Testing a local energy with a kink for a quadratic-plus-quartic potential on the line

(a) A particle on the line has H = −d²/dx² + V with V = x⁴/2 − x² (ħ²/2m = 1). E₀ is its lowest energy. It is claimed that ξ = exp(|x| − 7x²/10) has Hξ/ξ ≥ C = 2/5 for x ≠ 0, and hence that E₀ ≥ C. Check the argument and its conclusion.
(b) As in (a), with V = 4x⁴ − x², ξ = exp(|x| − 3x²/2) and C = 23/12.
(c) As in (a), with V = 9x⁴ − x², ξ = exp(|x| − 15x²/8) and C = 27/10.

Bounds are rounded outwards (lower ones down, upper ones up). Gaps and percentages come from the rounded numbers as printed.

(a) The ground state has no node, so work among even states. By symmetry all formulas are written for x > 0.

With W = −ξ′/ξ = 7x/5 − 1 and U = V + W′ − W²,
  W′ = 7/5 and W² = 49x²/25 − 14x/5 + 1
  U = x⁴/2 − 74x²/25 + 14x/5 + 2/5
  U − 2/5 = x⁴/2 − 74x²/25 + 14x/5 = x(x − 3/2)²(x/2 + 1/2) + x(x − 517/400)² + 711x/160000 ≥ 0
so the premise is right. But W jumps from 1 to −1 at the origin, which adds −2δ(x) to U. The argument proves only H + 2δ(x) ≥ 2/5.

The state ψ = e^(−ax²/2) has ⟨xⁿ⁺²⟩/⟨xⁿ⟩ = (n + 1)/(2a), and kinetic energy a/2. So ⟨H⟩ = a/2 + 3/(8a²) − 1/(2a), which has a minimum near a = 0.861, and a = 1 gives E₀ ≤ 1/2 + 3/8 − 1/2 = 3/8 = 0.375. That is less than C, so the conclusion is false.

A valid lower bound. For real W(x), integrating ‖ψ′ + Wψ‖² by parts gives H = A†A + U, with A = d/dx + W and U = V + W′ − W² (W(0) = 0 leaves no boundary term). As A†A ≥ 0, E₀ ≥ inf U, and a number lies under U if the difference can be written with no negative term. With W = bx² + ax, U = (1/2 − b²)x⁴ − 2abx³ − (a² + 1)x² + 2bx + a, and inf U is largest near a = 0.145 and b = 0.444. For W = x²/2 + x/8,
  W′ = x + 1/8 and W² = x⁴/4 + x³/8 + x²/64
  U = x⁴/4 − x³/8 − 65x²/64 + x + 1/8
  U − 1/8 = x⁴/4 − x³/8 − 65x²/64 + x = x(x − 3/2)²(x/4 + 39/640) + (361/640)x(x − 47/38)² ≥ 0
so E₀ ≥ 1/8 = 0.125.

So 0.125 ≤ E₀ ≤ 0.375, a gap of 31% of the zero-point energy (0.795). Numerically (uncertified) E₀ ≈ 0.2945. On the same scale the lower bound misses it by 21%, and the upper by 10%. C = 0.4 lies above the numerical E₀ by 13% of that scale.

(b) With W = −ξ′/ξ = 3x − 1 and U = V + W′ − W²,
  W′ = 3 and W² = 9x² − 6x + 1
  U = 4x⁴ − 10x² + 6x + 2
  U − 23/12 = 4x⁴ − 10x² + 6x + 1/12 = x(x − 11/12)²(4x + 22/3) + (1/12)(x − 1)² + x/216 ≥ 0
so the premise is right. But W jumps from 1 to −1 at the origin, which adds −2δ(x) to U. The argument proves only H + 2δ(x) ≥ 23/12.

The state ψ = e^(−ax²/2) has ⟨xⁿ⁺²⟩/⟨xⁿ⟩ = (n + 1)/(2a), and kinetic energy a/2. So ⟨H⟩ = a/2 + 3/a² − 1/(2a), which has a minimum near a = 2.14, and a = 2 gives E₀ ≤ 1 + 3/4 − 1/4 = 3/2 = 1.5. That is less than C, so the conclusion is false.

A valid lower bound. With W = bx² + ax, U = (4 − b²)x⁴ − 2abx³ − (a² + 1)x² + 2bx + a, and inf U is largest near a = 1.24 and b = 0.805. For W = x² + 6x/5,
  W′ = 2x + 6/5 and W² = x⁴ + 12x³/5 + 36x²/25
  U = 3x⁴ − 12x³/5 − 61x²/25 + 2x + 6/5
  U − 6/5 = 3x⁴ − 12x³/5 − 61x²/25 + 2x = 3x²(x − 4/5)² + (12/5)x(x − 109/120)² + 119x/6000 ≥ 0
so E₀ ≥ 6/5 = 1.2.

So 1.20 ≤ E₀ ≤ 1.50, a gap of 20% of the zero-point energy (1.51). Numerically (uncertified) E₀ ≈ 1.446. On the same scale the lower bound misses it by 16%, and the upper by 3.6%. C ≈ 1.917 lies above the numerical E₀ by 31% of that scale.

(c) With W = −ξ′/ξ = 15x/4 − 1 and U = V + W′ − W²,
  W′ = 15/4 and W² = 225x²/16 − 15x/2 + 1
  U = 9x⁴ − 241x²/16 + 15x/2 + 11/4
  U − 27/10 = 9x⁴ − 241x²/16 + 15x/2 + 1/20 = (x − 3/4)²(9x² + 27x/2 + 1/16) + x²/16 + 19/1280 ≥ 0
so the premise is right. But W jumps from 1 to −1 at the origin, which adds −2δ(x) to U. The argument proves only H + 2δ(x) ≥ 27/10.

The state ψ = e^(−ax²/2) has ⟨xⁿ⁺²⟩/⟨xⁿ⟩ = (n + 1)/(2a), and kinetic energy a/2. So ⟨H⟩ = a/2 + 27/(4a²) − 1/(2a), which has a minimum near a = 2.89, and a = 3 gives E₀ ≤ 3/2 + 3/4 − 1/6 = 25/12 < 2.084. That is less than C, so the conclusion is false.

A valid lower bound. With W = bx² + ax, U = (9 − b²)x⁴ − 2abx³ − (a² + 1)x² + 2bx + a, and inf U is largest near a = 1.77 and b = 1.14. For W = 5x²/4 + 7x/4,
  W′ = 5x/2 + 7/4 and W² = 25x⁴/16 + 35x³/8 + 49x²/16
  U = 119x⁴/16 − 35x³/8 − 65x²/16 + 5x/2 + 7/4
  U − 7/4 = 119x⁴/16 − 35x³/8 − 65x²/16 + 5x/2 = x(x − 2/3)²(119x/16 + 133/24) + x²/48 + x/27 ≥ 0
so E₀ ≥ 7/4 = 1.75.

So 1.750 ≤ E₀ ≤ 2.084, a gap of 16% of the zero-point energy (2.06). Numerically (uncertified) E₀ ≈ 2.0276. On the same scale the lower bound misses it by 13%, and the upper by 2.7%. C = 2.7 lies above the numerical E₀ by 33% of that scale.